Pairing of 12 active neutrons in the orbits below ²⁰⁸Pb: quasi-spin bounds

Above a frozen core, the model keeps four levels (i13/2, p3/2, f5/2, p1/2) at ε = 0, 0.7, 1, 1.6 MeV, with room for Ω = 7, 2, 3, 1 time-reversed pairs. All 12 neutrons are paired (seniority 0). With p_j pairs in level j, and S₊ = Σ S_j₊ creating a pair in any state,
H = 1.4 p₂ + 2 p₃ + 3.2 p₄ − G S₊S₋, G = 0.3 MeV.
Bound the lowest energy E in this sector.

Bounds are rounded outwards (lower ones down, upper ones up), and the terms that go into them to the safe side. Gaps come from the printed numbers, unless stated otherwise.

The levels are quasi-spins 7/2, 1, 3/2, 1/2, with S_j₊S_j₋ = p_j(Ω_j − p_j + 1). The Fermi sea p = (6, 0, 0, 0) gives E ≤ 0 − 0.3·(6·2) = −3.6. The total quasi-spin is ≤ 13/2, so its Casimir gives S₊S₋ ≤ 6·8 = 48 and E ≥ 0 − 0.3·48 = −14.4. The state φ that attains 48 fills each level to 6/13, and has energy (6/13)·12 − 14.4 ≤ −8.86.

Pair vibrations (RPA). Close the lowest level, with seven pairs and energy 0. Let b = S_j₋/√Ω_j above and S_j₊/√Ω_j below. Then b†b is at most the number of excitations and [b, b†] ≤ 1, so Bogoliubov's sum of squares for true bosons, if stable, still bounds H from below. Give the bosons the coupling 0.062, and bound the other 0.238 of G by the Casimir. The modes solve
7/z + 2/(1.4 − z) + 3/(2 − z) + 1/(3.2 − z) = 1/0.062.
At z = 0.644 the left side is at most 10.870 + 2.646 + 2.213 + 0.392 < 1/0.062, so this chemical potential is stable, and the root below that is ≤ 0.644. Its shift from the closed level gives the zero-point energy, and the missing pair counts at the chemical potential, so E ≥ 0 − 0.644 − (0.644 − 0) − 0.238·48 ≥ −12.72.

Schur complement. The state φ draws 6 of 13 places without replacement, so its energy variance is (6·7/12)·[26.16/13 − (12/13)²] ≤ 4.061. Orthogonal to φ the quasi-spin is ≤ 11/2, so S₊S₋ ≤ 5·7 and H ≥ 0 − 0.3·35 = −10.5. With φ's energy rounded down, the lower root of (−8.862 − E)(−10.5 − E) = 4.061 gives E ≥ −11.86.

Barta. No off-diagonal element of H is positive, so E is at least the least local energy Hψ/ψ of any ψ > 0. With the amplitude Π x_j^p_j on each placement of the 6 pairs, Hψ/ψ = Σ 2ε_j p_j − G[6 + (Σ p_j/x_j)(Σ (Ω_j − p_j) x_j)]. For x = 1, 0.67, 0.62, 0.52, the five lowest of the 24 fillings p and the highest are
(6, 0, 0, 0): 0 − 0.3·(6 + 6·4.72) ≥ −10.296
(4, 2, 0, 0): 2.8 − 0.3·(6 + 6.9851·5.38) ≥ −10.274
(0, 2, 3, 1): 12 − 0.3·(6 + 9.7469·7) ≥ −10.269
(1, 2, 3, 0): 8.8 − 0.3·(6 + 8.8238·6.52) ≥ −10.260
(5, 1, 0, 0): 1.4 − 0.3·(6 + 6.4926·5.05) ≥ −10.237
(3, 0, 2, 1): 7.2 − 0.3·(6 + 8.1489·5.96) ≥ −9.171
So E ≥ −10.296.

Two-level pieces. Write H as a sum of three pieces, each with one step of the spectrum and a share of G, so that E is at least the sum of their minima. With q pairs above level k, a piece is tridiagonal in q, for two quasi-spins that Perron–Frobenius makes maximal.
k | piece | quasi-spins | q | lowest ≥
1 | 1.4 q − 0.189 S₊S₋ | 7/2, 3 | 0 to 6 | −5.887
2 | 0.6 q − 0.072 S₊S₋ | 9/2, 2 | 0 to 4 | −2.623
3 | 1.2 q − 0.039 S₊S₋ | 6, 1/2 | 0 to 1 | −1.688
Piece 1 has diagonal (−2.268, −2.569, −2.114, −0.903, 1.064, 3.787, 7.266) and off-diagonal −0.189·(√72, √150, √192, √180, √120, √42). Shifted by 5.887, its pivots are 3.62, 2.61, 1.72, 0.992, 0.468, 0.519, 10 > 0.
Piece 2 has diagonal (−1.728, −1.488, −0.96, −0.144, 0.96) and off-diagonal −0.072·(√96, √150, 12, √84). Shifted by 2.623, its pivots are 0.895, 0.579, 0.320, 0.145, 0.59 > 0.
Piece 3 has diagonal (−1.638, −0.399) and off-diagonal −0.039·(√42). Shifted by 1.688, its pivots are 0.0500, 0.011 > 0.
Summing all three, E ≥ −10.198.

The projected BCS state (S₁₊ + 0.69 S₂₊ + 0.59 S₃₊ + 0.45 S₄₊)⁶|0⟩/6! has a squared norm of about 161, the t⁶ coefficient of (1 + t)⁷ (1 + 0.4761 t)² (1 + 0.3481 t)³ (1 + 0.2025 t). It has ⟨p⟩ ≈ 4.10, 0.772, 0.928, 0.201 and, from unrounded values, Σ 2ε_j⟨p_j⟩ ≤ 3.58144 and ⟨S₊S₋⟩ ≥ 44.81528, so E ≤ 3.58144 − 0.3·44.81528 ≤ −9.8631. Barta's least and greatest local energies Hψ/ψ for a converged ψ > 0 (24 components, 10 ms) give −9.8644 ≤ E ≤ −9.8643, with ⟨p⟩ ≈ 4.10, 0.769, 0.931, 0.202. That upper bound is a gain of 6.2643 MeV on the sea, of which this projected state misses 0.019%.

The column G = 0.3 gives the gap from each lower bound above to −9.8643, as a share of that gain. The other two use their own gains, and retuned, unrounded bounds.
method | G = 0.075 | G = 0.3 | G = 1.2 | time
Casimir | 702% | 72% | 14% | <1 ms
bosons | 200% | 46% | 9.5% | 60 ms
Schur | 639% | 32% | 0.34% | <1 ms
Barta | 94% | 6.9% | 0.38% | 20 ms
two-level pieces | 46% | 5.3% | 0.30% | 30 ms